Band minimum with Raman-type spin–orbit coupling, in an oblique lattice with plane group p2

A spin-½ particle in the infinite plane has H = p² + 0.6 p₁σy + 0.1 σz + V, where p₁ and p₂ are the components of −i∇ along ∇x and across it (on the side of ∇y), and

V = −0.2 C₁ − 0.3 C₂ − 0.1 C₃
C₁ = cos x
C₂ = cos y
C₃ = cos(x + y)

The coordinates are the phases bᵢ·r of the cell's reciprocal basis, so ∇² = ∂x² + 0.5∂x∂y + 1.25∂y², with energies in units of ħ²b₁²/2m. Reciprocal vectors G = (h, j) have integer entries, and |G|² = h² + 0.5hj + 1.25j². Bound its least energy E₁ over all Bloch vectors. Γ is the point k = 0.

Bounds are rounded outwards (lower ones down, upper ones up), and squared distances are rounded up. Percentages come from the printed numbers.

Term by term, V ≥ v = −(0.2×1 + 0.3×1 + 0.1×1) = −0.6. First bound E₀, the least energy of p² + V, whose eigenfunction is positive and so fully symmetric.

function | t = p² | mean square
f₁ = 1 | 0 | 1
f₂ = cos x | 1 | 1/2
f₃ = cos y | 1.25 | 1/2
f₄ = cos(x − y) | 1.75 | 1/2
f₅ = cos(x + y) | 2.75 | 1/2
f₆ = cos 2y | 5 | 1/2
f₇ = cos(x + 2y) | 7 | 1/2

C₁f₁ = f₂
C₂f₁ = f₃
C₃f₁ = f₅
Vf₁ = −0.2 f₂ − 0.3 f₃ − 0.1 f₅
C₁f₃ = (1/2) f₄ + (1/2) f₅
C₂f₃ = (1/2) f₁ + (1/2) f₆
C₃f₃ = (1/2) f₂ + (1/2) f₇
Vf₃ = −0.15 f₁ − 0.05 f₂ − 0.1 f₄ − 0.1 f₅ − 0.15 f₆ − 0.05 f₇

Orthogonal to f₁ and f₃, p² + V ≥ t + v ≥ 1 − 0.6 = 0.4. So E = −0.084 is a lower bound if the Schur complement of p² + V − E on f₁ and f₃ is nonnegative. Each other function lowers that by at most the product of its couplings over t + v − E, which leaves [[a, b], [b, c]], with
a = 0.084 − 0.02/0.484 − 0.005/2.234 ≥ 0.0404
c = 0.667 − 0.00125/0.484 − 0.005/1.234 − 0.005/2.234 − 0.01125/4.484 − 0.00125/6.484 ≥ 0.6554
|b| = |−0.15 − 0.005/0.484 − 0.005/2.234| ≤ 0.1626
As a > 0 and ac ≥ b², E₀ ≥ −0.084. From above, f₁ + u f₃ has energy (−0.3 u + 0.625 u²)/(1 + 0.5 u²), and u = 0.23 gives E₀ ≤ −0.035. More functions give −0.0609 ≤ E₀ ≤ −0.0608.

Without V the least energy is min [p² − √(0.36 p² + 0.01)] = −53/450, so E₁ ≥ −0.718. Multiplying the minimizing spinor plane wave by that eigenfunction gives E₁ ≤ E₀ − 53/450 ≤ −0.178. Completing squares, H = (p₁ + 0.3σy)² + p₂² − 0.09 + 0.1σz + V. A gauge field, even a matrix one, can't bring the kinetic energy below that of the spinor's modulus, so this diamagnetic inequality gives E₁ ≥ E₀ − 0.09 − 0.1 ≥ −0.251. Or give a share s of p² to the spin terms and the rest to V, and add the two parts' least energies. These rows include the best of s = 0.1, 0.2, …, 0.9:

s | spin part ≥ | lattice part ≥ | E₁ ≥
0.4 | −0.237 | −0.102 | −0.339
0.6 | −0.167 | −0.148 | −0.315
0.8 | −0.135 | −0.247 | −0.382

V's symmetries, with the spin turned to match, leave 1/2 of the zone, a polygon with corners (5/38, −10/19), (−5/38, 10/19), (23/38, −8/19), (15/38, 8/19) and (15/38, −11/19). Keep 82 spinor waves, and use H ≥ p² − 0.6 |p| − 0.7 on the rest, with |p| ≥ |G| − max |k|, in a Schur complement at energy 0.5, to get a lower matrix. Cut the domain into cells, and let μ be the lower matrix's least eigenvalue at k, which is at most the lowest band there. For any point c, μ − |k − c|² is concave in k, so its least value at the corners bounds the whole cell. With rounded entries, eight triangles give E₁ ≥ −0.222:

corners | μ there | c | squared distance to c | least difference
(0, 0), (−5/38, 10/19), (15/38, 8/19) | −0.171, −0.008, −0.013 | (0.13, 0.14) | 0.051, 0.205, 0.207 | −0.222
(5/38, −10/19), (0, 0), (5/19, −1/19) | −0.008, −0.171, −0.182 | (0.15, −0.13) | 0.201, 0.034, 0.025 | −0.209
(5/38, −10/19), (23/38, −8/19), (5/19, −1/19) | −0.008, −0.013, −0.182 | (0.23, −0.16) | 0.196, 0.178, 0.018 | −0.204
(5/38, −10/19), (23/38, −8/19), (15/38, −11/19) | −0.008, −0.013, −0.013 | (0.37, −0.47) | 0.068, 0.065, 0.015 | −0.078
(5/19, −1/19), (0, 0), (15/76, 4/19) | −0.182, −0.171, −0.139 | (0.15, 0.01) | 0.015, 0.024, 0.058 | −0.197
(5/19, −1/19), (15/76, 4/19), (15/38, 8/19) | −0.182, −0.139, −0.013 | (0.3, 0.06) | 0.020, 0.032, 0.190 | −0.203
(5/19, −1/19), (1/2, 0), (15/38, 8/19) | −0.182, −0.162, −0.013 | (0.3, 0.06) | 0.020, 0.039, 0.190 | −0.203
(5/19, −1/19), (23/38, −8/19), (1/2, 0) | −0.182, −0.013, −0.162 | (0.36, −0.06) | 0.010, 0.179, 0.029 | −0.192

Ritz's value at about (0.252, 6×10⁻⁵), found by the bisection below, gives E₁ ≤ −0.184327. The slack is the distance to the best upper bound, as a share of E₀ − E₁ ≈ 0.124. Now bisect the worst cell repeatedly, each half keeping its parent's bound if that is better. Here the corner values and distances aren't rounded.

method | E₁ ≥ | slack | time
diamagnetic | −0.251 | 54% | –
sharing, s = 0.6 | −0.315 | 105% | –
three triangles | −0.355 | 138% | 18 ms
eight triangles | −0.221 | 30% | 78 ms
30 triangles | −0.18511 | 0.63% | 0.2 s
120 triangles | −0.184328 | 0.00081% | 0.9 s

So −0.184328 ≤ E₁ ≤ −0.184327. At Γ the band is at least −0.171, so the minimum isn't there. The spin terms gain between 1.04 and 1.05 times what they do without V. At other couplings:

spin–orbit terms times | E₀ − E₁ | without V | a near-best k
0.5 | [0.101, 0.102] | 0.100 | (0, 0)
1 | [0.123, 0.124] | 0.118 | (0.25, 6×10⁻⁵)
1.5 | [0.233, 0.234] | 0.215 | (0.50, 0)